Bounds on the magnetization curve of the spin-1 Heisenberg antiferromagnet on a modulated checkerboard lattice, J = (1, 3/4, 1/3)

Spins 1 sit on an infinite checkerboard lattice with a periodic pattern of couplings. Its 2D cell has two sites (A1, A2), and A2(−1,−1) is A2 shifted by (−1,−1) cells. Each cell's six bonds form three symmetry classes:
class 1, J₁ = 1: A1–A2, A1–A2(−1,−1) (making chains)
class 2, J₂ = 3/4: A1–A1(0,1), A2–A2(1,0) (making chains)
class 3, J₃ = 1/3: A1–A2(−1,0), A1–A2(0,−1) (making chains)
H = Σ J Sᵢ·Sⱼ − h Σ Sᶻᵢ counts each bond once, with ħ = 1. Bound the ground-state energy per site e at every h ≥ 0, and the field h* at which all spins become polarized.

Decimal bounds and ranges are rounded outwards (lower ends down, upper ends up). Gaps and the trial energy's size come from the rounded bounds.

Let c₁, c₂, c₃ be the mean of ⟨S·S⟩ over each class, and m that of ⟨Sᶻ⟩. Then e = c₁ + (3/4)c₂ + (1/3)c₃ − hm. A piece with total spin T has Tᶻ ≤ T, so any rising line under its levels, plotted against T, is an operator inequality in Tᶻ. Averaged over the piece's symmetry copies, it holds for these means in any state. S₁, S₂, … are a piece's spins as listed, and a sum of spins shares its letter with its quantum number.

The bond A1–A2 has levels −2, −1, 1 at T = 0, 1, 2, so c₁ ≥ max[−2, 2m − 2, 4m − 3].
The bond A1–A1(0,1) likewise gives c₂ ≥ max[−2, 2m − 2, 4m − 3].
The bond A1–A2(−1,0) likewise gives c₃ ≥ max[−2, 2m − 2, 4m − 3].
(a) On the tetrahedron {A1, A2, A1(0,1), A2(−1,0)}, T = S₁+S₂+S₃+S₄ gives S₁·S₂ + S₁·S₃ + S₁·S₄ + S₂·S₃ + S₂·S₄ + S₃·S₄ = (1/2)T(T+1) − 4. Its lowest level for each T is −4, −3, −1, 2, 6 at T = 0, 1, 2, 3, 4, and Tᶻ averages to 4m. So
  2c₁ + 2c₂ + 2c₃ ≥ max[−4, 4m − 4, 8m − 5, 12m − 7, 16m − 10].
(b) On the bow tie {A1, A2, A1(0,1), A1(0,−1), A2(−1,−1)}, K = S₂+S₃, L = S₄+S₅, M = K+L and T = S₁+M give 2S₁·M + S₄·S₅ + S₂·S₃ = T(T+1) − M(M+1) + (1/2)L(L+1) + (1/2)K(K+1) − 6. Its lowest level for each T is −7, −8, −8, −8, 0, 10 at T = 0, 1, 2, 3, 4, 5, and Tᶻ averages to 5m. So
  4c₁ + 4c₂ + 2c₃ ≥ max[−8, 40m − 32, 50m − 40].

Minimizing e under these, with c₁ ≤ 1, c₂ ≤ 1, c₃ ≤ 1 and |m| ≤ 1, gives a broken line:
h | optimal c₁, c₂, c₃ | optimal m | e ≥
0 to 1/2 | −2, −1/2, 1 | 0 | −49/24
1/2 to 7/2 | −3/2, −1, 1 | 1/4 | −23/12 − (1/4)h
7/2 to 11/2 | −1, −1/2, 1 | 1/2 | −25/24 − (1/2)h
11/2 to 7 | 0, 0, 1 | 3/4 | 1/3 − (3/4)h
above 7 | 1, 1, 1 | 1 | 25/12 − h
As e is concave in h, and its slope is at least −1, only the corners need proof, each by a positive combination of the inequalities:
  h = 0: e = (1/4)c₁ + (1/24)(−c₃) + (3/8)(2c₁ + 2c₂ + c₃) ≥ −1/2 − 1/24 − 3/2 = −49/24
  h = 1/2: e = (1/4)(c₁ − 2m) + (1/24)(−c₃) + (3/8)(2c₁ + 2c₂ + c₃) ≥ −1/2 − 1/24 − 3/2 = −49/24
  h = 7/2: e = (1/4)(c₁ − 2m) + (5/12)(−c₃) + (3/4)(c₁ + c₂ + c₃ − 4m) ≥ −1/2 − 5/12 − 15/8 = −67/24
  h = 11/2: e = (1/4)(c₁ − 4m) + (5/12)(−c₃) + (3/4)(c₁ + c₂ + c₃ − 6m) ≥ −3/4 − 5/12 − 21/8 = −91/24
  h = 7: e = (2/3)(c₁ − 4m) + (5/12)(c₂ − 4m) + (1/3)(c₁ + c₂ + c₃ − 8m) ≥ −2 − 5/4 − 5/3 = −59/12

Trial states give upper bounds. In the cone state the spins have azimuth 0° at A1, 180° at A2, advancing by 180° and 180° per cell along the axes, and one polar angle θ. So e ≤ −(17/12) sin²θ + (25/12) cos²θ − h cos θ, which is least at cos θ = (1/7)h, up to 1.
State 1 has all spins up: c₁ = 1, c₂ = 1, c₃ = 1 and m = 1, so e ≤ 25/12 − h.

The pieces are added one at a time below. Gaps are relative to 1.416, the size of the trial energy at h = 0. The last column is what the inequalities allow once e is at most the trial energy, before that is rounded.
h | e ≥ from bonds | with (a) | with (b) | e ≤ | gap | m over its saturated value
0 | −4.167 | −2.417 | −2.042 | −1.416 (cone) | 44% | ≤ 0.40
1 | −4.167 | −2.417 | −2.167 | −1.488 (cone) | 48% | ≤ 0.52
2 | −4.167 | −2.417 | −2.417 | −1.702 (cone) | 50% | ≤ 0.60
3 | −4.167 | −2.667 | −2.667 | −2.059 (cone) | 43% | ≤ 0.70
4 | −4.167 | −3.042 | −3.042 | −2.559 (cone) | 34% | 0.14 to 0.79
5 | −4.584 | −3.542 | −3.542 | −3.202 (cone) | 24% | 0.27 to 0.86
6 | −5.084 | −4.167 | −4.167 | −3.988 (cone) | 13% | 0.47 to 0.93

Above h = 7 the lower bound equals the polarized state's energy, so h* ≤ 7. The cone is lower than that state up to h = 7. So h* = 7 exactly.